Is there a bond in the 4fφ state of BHe⁶⁺?

An electron in ℝ³ has H = −½Δ − 5/r_A − 2/r_B in atomic units, with A and B fixed R apart. In ξ = (r_A+r_B)/R and η = (r_B−r_A)/R, the level that becomes 4f in the united atom, 4fφ, has axial angular momentum m = 3, no node in ξ and no node in η. With its energy E(R), does W = E + 10/R have a well, or dip under its limit at infinite R?

Bounds are rounded outwards (lower ones down, upper ones up), with R²E rounded down and distances after "good to" up. The percentage and the limit on t come from the printed numbers, and are rounded down.

At large R, 4fφ becomes A's n = 4 parabolic state with n₁ = 0, n₂ = 0, at −25/32. There W ≈ −25/32 + 8/R + 48/(5R³) (uncertified), which repels at long range through the charges 2 and 4 of the fragments.

With E = −2p²/R², 2r_Ar_B(H−E) is the sum of X = −∂(ξ²−1)∂ + 9/(ξ²−1) + p²(ξ²−1) − 7Rξ on ξ > 1 and Y = −∂(1−η²)∂ + 9/(1−η²) + p²(1−η²) − 3Rη on |η| < 1. X's lowest eigenvalue α and Y's lowest β grow with p and cancel at the level, so 4fφ lies above a trial energy exactly when α + β > 0 there. On Laguerre and Legendre series, X and Y are diagonal plus a sum of squares. Dropping the squares beyond a cut gives exact floors under α and β, and zeroing the coefficients beyond it gives ceilings. At R = 50, cuts at N Laguerre and L Legendre terms give:
N | L | W ≥ | W ≤ | above −25/32?
2 | 10 | −1.585 | −0.515 | undecided
2 | 12 | −1.220 | −0.571 | undecided
2 | 14 | −0.889 | −0.603 | undecided
2 | 16 | −0.680 | −0.616 | yes
2 | 18 | −0.629 | −0.620 | yes
2 | 20 | −0.623 | −0.621 | yes

By the virial theorem the product RE falls as R grows, with slope −⟨−½Δ⟩. So a floor under E at R keeps W ≥ −25/32 inwards as far as (RE + 10)/(−25/32). From R = 60:
E(60) ≥ −0.815, so RW ≥ 60×(−0.815) + 10 = −38.9, good to 50.
E(50) ≥ −0.822, so RW ≥ 50×(−0.822) + 10 = −31.1, good to 40.
E(40) ≥ −0.832, so RW ≥ 40×(−0.832) + 10 = −23.28, good to 30.
E(30) ≥ −0.848, so RW ≥ 30×(−0.848) + 10 = −15.44, good to 20.
E(20) ≥ −0.881, so RW ≥ 20×(−0.881) + 10 = −7.62, good to 10.
E(10) ≥ −0.974, so RW ≥ 10×(−0.974) + 10 = 0.26, which isn't negative.
These 6 steps (40 ms) prove W ≥ −25/32 for all R ≤ 60. They exclude neither a well above −25/32 nor one beyond 60. The 8/R alone would allow steps of 8/(25/32) ≈ 10.2; the first is 10, and the shortest but the last 10.

As the lowest level of its symmetry, 4fφ also has a concave R²E, since in lengths scaled by R it is the minimum of expectation values that are linear in R. So its chords are floors, and 3 of them (with coefficients shown rounded) do the same work:
0 to 10: R²E from 0 to −97.39, so W ≥ 0.261/R ≥ 0.0261
10 to 30: R²E from −97.39 to −762.84, so W ≥ 235.335/R² − 23.2725/R ≥ −0.5754
30 to 60: R²E from −762.84 to −2932.35, so W ≥ 1406.67/R² − 62.317/R ≥ −0.6902

At R = 50, E ≤ −0.8211 lies at least 0.0398 under −25/32, which is at least 19.9% of the repulsion 10/50. Multiplying both charges by t and dividing R by t multiplies E by t² and the repulsion by t³, so 4fφ would dip under its limit for t < 0.199.